An electron in a nanocrystal of tetrahedral symmetry with 16 facets

In nm, the crystal is cut out by x + y + z ≤ 9 and 2x + y + z ≤ 13, with their images under permutations of x, y and z and changes of two signs. Bound the lowest eigenvalue λ of the continuum −∇² with hard walls, and the confinement energy 38.1λ/m meV for an effective mass of m = 0.067 electron masses.

Bounds are rounded outwards (lower ones down, upper ones up). Gaps, percentages and energies in meV come from the printed bounds.

facet | copies | corners | area | distance from (0, 0, 0) | copies×area/distance
x + y + z = 9 | 4 | (4, 4, 1), (1, 4, 4), (4, 1, 4) | 9√3/2 | 3√3 | 6
2x + y + z = 13 | 12 | (13/2, 13/2, −13/2), (4, 4, 1), (4, 1, 4), (13/2, −13/2, 13/2) | 20√6 | 13√6/6 | 1440/13

The volume is 54 + 1040 = 1094, and a ball of that volume has a lower level (Faber–Krahn), so λ ≥ 0.2415. A trial state that is constant on scaled copies of the surface gives λ ≤ π²Σ(area/distance)/(3×volume) ≈ π²×116.77/(3×1094.0), at most 0.3512.

The section at height z or −z has the area S = 338/3 − 4z²/3 for 0 ≤ z ≤ 1, 337/3 + 2z/3 − 5z²/3 for 1 ≤ z ≤ 4 and 169/3 + 104z/3 − 20z²/3 for 4 ≤ z ≤ 13/2. By Faber–Krahn in the plane it costs at least V = (2.4048255…)²π/S, so the lowest level of −f″ + Vf is a lower bound. With each slab's least V, integrate −f″ + Vf = 0.232f downwards from f(13/2) = 0:

down to z | largest S | V ≥ | −f′/f
6.4 | 5.133 | 3.53 | 10.1
6 | 24.33 | 0.746 | 2.09
5.6 | 41.40 | 0.438 | 1.19
5.2 | 56.33 | 0.322 | 0.831
4.8 | 69.13 | 0.262 | 0.633
4.4 | 79.80 | 0.227 | 0.503
4 | 88.33 | 0.205 | 0.410
3.6 | 93.13 | 0.195 | 0.339
3.2 | 97.40 | 0.186 | 0.282
2.8 | 101.1 | 0.179 | 0.235
2.4 | 104.3 | 0.174 | 0.193
2 | 107.0 | 0.169 | 0.156
1.6 | 109.1 | 0.166 | 0.122
1.2 | 110.7 | 0.164 | 0.090
0.8 | 111.8 | 0.162 | 0.060
0.4 | 112.5 | 0.161 | 0.030
0 | 112.7 | 0.161 | 0.0020

With no node and f still growing at the middle, λ ≥ 0.232. Among states even under x ↔ y and x ↔ −y, Liu's Crouzeix–Raviart bound (9136 faces) puts the first two levels above 0.258 and 0.468. Given the second, Lehmann–Goerisch turns each Ritz upper bound into a lower one, here with polynomials on 52 tetrahedra:

degree | functions | lower | upper | gap/upper | time
2 | 46 | 0.267 | 0.291 | 8.2% | 10 ms
3 | 181 | 0.28044 | 0.28133 | 0.32% | 30 ms
4 | 460 | 0.28088 | 0.28107 | 0.068% | 50 ms
6 | 1658 | 0.280982 | 0.281013 | 0.011% | 0.3 s

With 0.280982 ≤ λ ≤ 0.281013, the energy is 159.782 to 159.800 meV, of which Faber–Krahn proves 86% and the slices 83%. The lowest level that is odd under x ↔ y lies in [0.54759, 0.54836], by the same method, so it is 151.59 to 152.05 meV higher.